Free energy of the spin-½ XY ferromagnet in a field on the square-centred square–octagon lattice with two types of bond at T = 4

The infinite square-centred square–octagon lattice has sites A to E in each cell (x,y). With a bare letter meaning cell 0, the bonds of type 1 are the translates of A–C, A–E(0,−1), B–C, B–D(−1,0), C–D and C–E; those of type 2 are the translates of A–B, A–D, B–E and D–E. Each site has Pauli matrices X, Y, Z, and H is the sum of −XᵢXⱼ − YᵢYⱼ over bonds of type 1, −(1/2) XᵢXⱼ − (1/2) YᵢYⱼ over bonds of type 2 and −2 Zᵢ over sites. Bound f = −T ln tr e^(−H/T) per site.

Bounds are rounded outwards (lower ones down, upper ones up). Gaps and their scale Δ come from the printed numbers, and Δ is rounded up.

Cover the lattice with copies of a tile of N sites. The product of their Gibbs states gives Nf ≤ −T ln tr e^(−H_tile/T) + ⟨cut bonds⟩ (Gibbs–Bogoliubov). For a lower bound, put bonds related by H's symmetries in one class, and divide each coupling in the tile by the share of its class that the tiles keep. H is then the mean of that tiling's symmetric images, and as f is concave in H, Nf is at least the scaled tile's free energy.

The tile 1 = A, 2 = B, 3 = C, 4 = D, 5 = E has these levels, with Sᶻ = ΣZᵢ/2.
Sᶻ = ±1/2: −2 − 2√7, −2√2 (×2), −2, 0, 2, 2√2 (×2), −2 + 2√7, 4
Sᶻ = ±3/2: on ↑↑↑↑↓, ↑↑↑↓↑, ↑↑↓↑↑, ↑↓↑↑↑, ↓↑↑↑↑, [0, −1, −2, −1, 0; −1, 0, −2, 0, −1; −2, −2, 0, −2, −2; −1, 0, −2, 0, −1; 0, −1, −2, −1, 0] gives −1 − √17, 0 (×2), 2, −1 + √17
Sᶻ = ±5/2: 0
These are without the field, which adds −4 Sᶻ.
The trace is e^(2.78) + e^(5/2) + e^(2.32) + 2e^(3/2) + e^(1.32) + … ≈ 78.11, and the cut bonds average zero, so f ≤ −3.4864. It lacks a class of bond, and so gives no lower bound.

These are the bounds from the tiles found to keep the most squared coupling, with times that leave out that search.
N | bonds kept | f ≥ | f ≤ | time
5 | 8 of 10 | – | −3.4864 | 0.01 s
10 | 17 of 20 | −3.7696 | −3.5053 | 0.1 s

Now order the sites by y, then x, then letter. Give each a shield, a few earlier sites, and let h be its bonds to earlier sites plus its field. By strong subadditivity, f is at least the mean over sites of ⟨h⟩ − T[S(site and shield) − S(shield)]. Each term alone is at least −T ln λmax(R), where R is e^(−h/T) traced over the site.
A has the earlier neighbour E(0,−1), and R has eigenvalues 2.367, 2.410. Its shield then grows by D(−1,0), E(1,−1), E(−1,0).
B has the earlier neighbours A, D(−1,0), and R has eigenvalues 2.288, 2.395, 2.449, 2.557. Its shield then grows by E(1,−1), E(−1,0).
C has the earlier neighbours B, A, and R has eigenvalues 2.255, 2.483, 2.570, 2.798. Its shield then grows by E(1,−1), E(−1,0).
D has the earlier neighbours C, A, and R has eigenvalues 2.288, 2.395, 2.449, 2.557. Its shield then grows by B, E(1,−1).
E has the earlier neighbours D, C, B, and R has eigenvalues 2.294, 2.299, 2.367, 2.410, 2.424, 2.489, 2.677, 2.694. Its shield then grows by E(−1,0).
So −(4/5) ln(2.410 × 2.557 × 2.798 × 2.557 × 2.694) gives f ≥ −3.83. The Markov entropy decomposition instead minimizes that mean over density matrices that agree wherever their images under H's symmetries overlap, with shields grown to k sites. Its gap to the best tiling's f ≤ −3.5053 is given relative to Δ = 0.796, the most that the best lower bound lets f lie below −T ln 2.
k | unknown averages | f ≥ | gap/Δ | time
1 | 33 | −3.5977 | 12% | 0.2 s
2 | 39 | −3.5792 | 9.3% | 0.2 s
3 | 110 | −3.5714 | 8.3% | 0.3 s
4 | 532 | −3.5680 | 7.9% | 2 s

These are some uncertified averages in the density matrices that attain those bounds, with a dash where none of them holds the sites.
average | k = 1 | k = 2 | k = 4
⟨XX⟩ on A, C | 0.251 | 0.242 | 0.238
⟨XX⟩ on A, E(0,−1) | 0.216 | 0.209 | 0.200
⟨XX⟩ on A, B | 0.196 | 0.173 | 0.153
⟨Z⟩ on A | 0.399 | 0.402 | 0.405
⟨Z⟩ on C | 0.370 | 0.371 | 0.371
⟨XX⟩ on A, D(−1,0) | 0.467 | 0.113 | 0.037
⟨XX⟩ on E(0,−1), D(−1,0) | – | 0.321 | 0.010
⟨XX⟩ on D, B | 0.478 | 0.478 | 0.088

For comparison, the high-temperature series −T ln 2 − (17/5)T⁻¹ − (4/5)T⁻² + (23/3)T⁻³ is no bound. It is set beside the bounds on f here.
T | k = 3 ≥ | tiles ≤ | series
16 | −11.305 | −11.285 | −11.304
8 | −5.969 | −5.932 | −5.968
4 | −3.572 | −3.505 | −3.553
2 | −2.707 | −2.594 | −2.328
1 | −2.504 | −2.329 | 2.774